Consistent marginals for the spin-(½, 1) Heisenberg chain with four-spin exchange

Each cell n ∈ ℤ has spins aₙ and bₙ of lengths ½ and 1 (ħ = 1), and

H = Σₙ [aₙ·bₙ + bₙ·aₙ₊₁ + 0.25 [(aₙ·bₙ)(aₙ₊₁·bₙ₊₁) + (bₙ·aₙ₊₁)(bₙ₊₁·aₙ₊₂)]].

Bound the ground-state energy per cell, e, by requiring a cluster's density matrix to look translation invariant.

Gaps and percentages come from the printed, rounded numbers, unless stated otherwise.

On the consecutive sites b₁, a₂, b₂, a₃, b₃, a₄, b₄ (written b₁…b₄), sharing each term equally among its copies gives

K = (1/3) (a₂·b₂ + a₃·b₃ + a₄·b₄ + b₁·a₂ + b₂·a₃ + b₃·a₄) + (1/8) [(a₂·b₂)(a₃·b₃) + (a₃·b₃)(a₄·b₄) + (b₁·a₂)(b₂·a₃) + (b₂·a₃)(b₃·a₄)],

whose translates add up to H. The lowest sectors of K begin at −1.157 for total spin ½ (30 multiplets), −1.183 for 3/2 (42) and −1.205674 for 5/2 (34). So e ≥ −1.20568 (bounds are verified and rounded outwards). Averaged over translations, the true state has the same reduced density matrix (marginal) on b₁…b₃ and b₂…b₄, and minimizing ⟨K⟩ under that condition raises the bound to −1.18982. To see what matters, each row below requires one more operator to have the same mean on all its copies in the cluster. Each was picked for its gain and simplicity, from up to 13 tried at that step.

operator | copies' means in the previous optimal density matrix | e ≥ | part of the full gain so far | lost if only this row is dropped (from unrounded values)
bₙ·bₙ₊₁ | 0.90, 0.78, 0.90 | −1.19819 | 47% | 6%
aₙ·bₙ | −0.66, −0.73, −0.79 | −1.19585 | 62% | 6%
{aₙ₊₁·bₙ, bₙ·bₙ₊₁} (anticommutator) | −1.37, −1.33, −1.24 | −1.19279 | 81% | 7%
(bₙ·bₙ₊₁)² | 1.014, 1.027, 1.029 | −1.19235 | 84% | 2%
(bₙ·aₙ₊₂)(aₙ₊₁·bₙ₊₁) | 0.297, 0.315 | −1.19210 | 86% | 5%
bₙ·aₙ₊₁ | −0.723, −0.718, −0.724 | −1.19138 | 90% | 5%

The multipliers of these conditions add terms that cancel between translates. Rounded, they give the certificate

K′ = 0.251 a₂·b₂ + 0.637 a₃·b₃ + 0.112 a₄·b₄ + 0.219 b₁·a₂ + 0.585 b₂·a₃ + 0.196 b₃·a₄ + 0.125 (a₂·b₂)(a₃·b₃) + 0.125 (a₃·b₃)(a₄·b₄) + 0.125 (b₁·a₂)(b₂·a₃) + 0.125 (b₂·a₃)(b₃·a₄) + 0.066 b₁·b₂ − 0.097 b₂·b₃ + 0.031 b₃·b₄ + 0.012 {a₂·b₁, b₁·b₂} − 0.044 {a₃·b₂, b₂·b₃} + 0.032 {a₄·b₃, b₃·b₄} − 0.022 (b₁·b₂)² − 0.013 (b₂·b₃)² + 0.035 (b₃·b₄)² − 0.071 (b₁·a₃)(a₂·b₂) + 0.071 (b₂·a₄)(a₃·b₃).

The lowest sectors of K′ begin at −1.190 for total spin ½, −1.190968 for 3/2 and −1.191405 for 5/2. So e ≥ −1.19141. The last row's −1.19138 uses the multipliers before rounding, and the full −1.18982 uses all the conditions, in separate certificates.

Matrix-product states of bond dimension χ give e ≤ −1.1841 (χ = 2), −1.18877 (χ = 4), −1.18912 (χ = 8) and −1.18913 (χ = 16 to 32). The best product state found has −0.87500, so the correlation energy is about 0.31413. The table's three lower bounds impose no condition, equal means for the terms of H, and equal marginals. The gap from the third to −1.18913 is given relative to the correlation energy.

best cluster tried of each length | states | no condition | terms of H | marginals | gap | time
a₁…a₃ | 72 | −1.341 | −1.1959 | −1.1959 | 2.2% | 0.08 s
a₁…b₃ | 216 | −1.292 | −1.1946 | −1.1921 | 0.95% | 0.09 s
b₁…b₄ | 648 | −1.20568 | −1.19276 | −1.18982 | 0.22% | 0.2 s
a₁…b₄ | 1296 | −1.263 | −1.1916 | −1.18972 | 0.19% | 0.2 s
b₁…b₅ | 3888 | −1.203 | −1.1912 | −1.18930 | 0.054% | 3 s

Hence −1.18930 ≤ e ≤ −1.18913. The lower bound comes from the marginals on b₁…b₅, by a separate certificate that is not printed. On b₁…b₅, operators outside H close 92% of the gap left at −1.1912.

uncertified mean | optimum on 7 spins | on 9 | trial state
aₙ·bₙ | −0.721 | −0.720 | −0.719
bₙ·aₙ₊₁ | −0.721 | −0.720 | −0.719
(aₙ·bₙ)(aₙ₊₁·bₙ₊₁) | 0.502 | 0.500 | 0.500
(bₙ·aₙ₊₁)(bₙ₊₁·aₙ₊₂) | 0.502 | 0.500 | 0.500
bₙ·bₙ₊₁ | 0.822 | 0.814 | 0.811
{aₙ₊₁·bₙ, bₙ·bₙ₊₁} | −1.290 | −1.281 | −1.278
(bₙ·bₙ₊₁)² | 1.025 | 1.025 | 1.025
(bₙ·aₙ₊₂)(aₙ₊₁·bₙ₊₁) | 0.302 | 0.296 | 0.294

With coefficient g on O = (aₙ·bₙ)(aₙ₊₁·bₙ₊₁) + (bₙ·aₙ₊₁)(bₙ₊₁·aₙ₊₂), equal marginals within a₁…b₄ and freshly optimized trial states with χ ≤ 16 give:

g | e ≥ | e ≤ | product state | gap | ⟨O⟩ at the optimum | in the trial state
0.125 | −1.3198 | −1.3185 | −0.9375 | 0.34% | 1.070 | 1.064
0.25 | −1.18972 | −1.18913 | −0.87500 | 0.19% | 1.003 | 0.999
0.375 | −1.0729 | −1.0717 | −0.8125 | 0.46% | 0.836 | 0.856
0.5 | −1.000001 | −0.999999 | −0.750000 | 0.00080% | −0.025 | 0.000
0.75 | −1.1056 | −1.0982 | −0.6250 | 1.6% | −0.596 | −0.575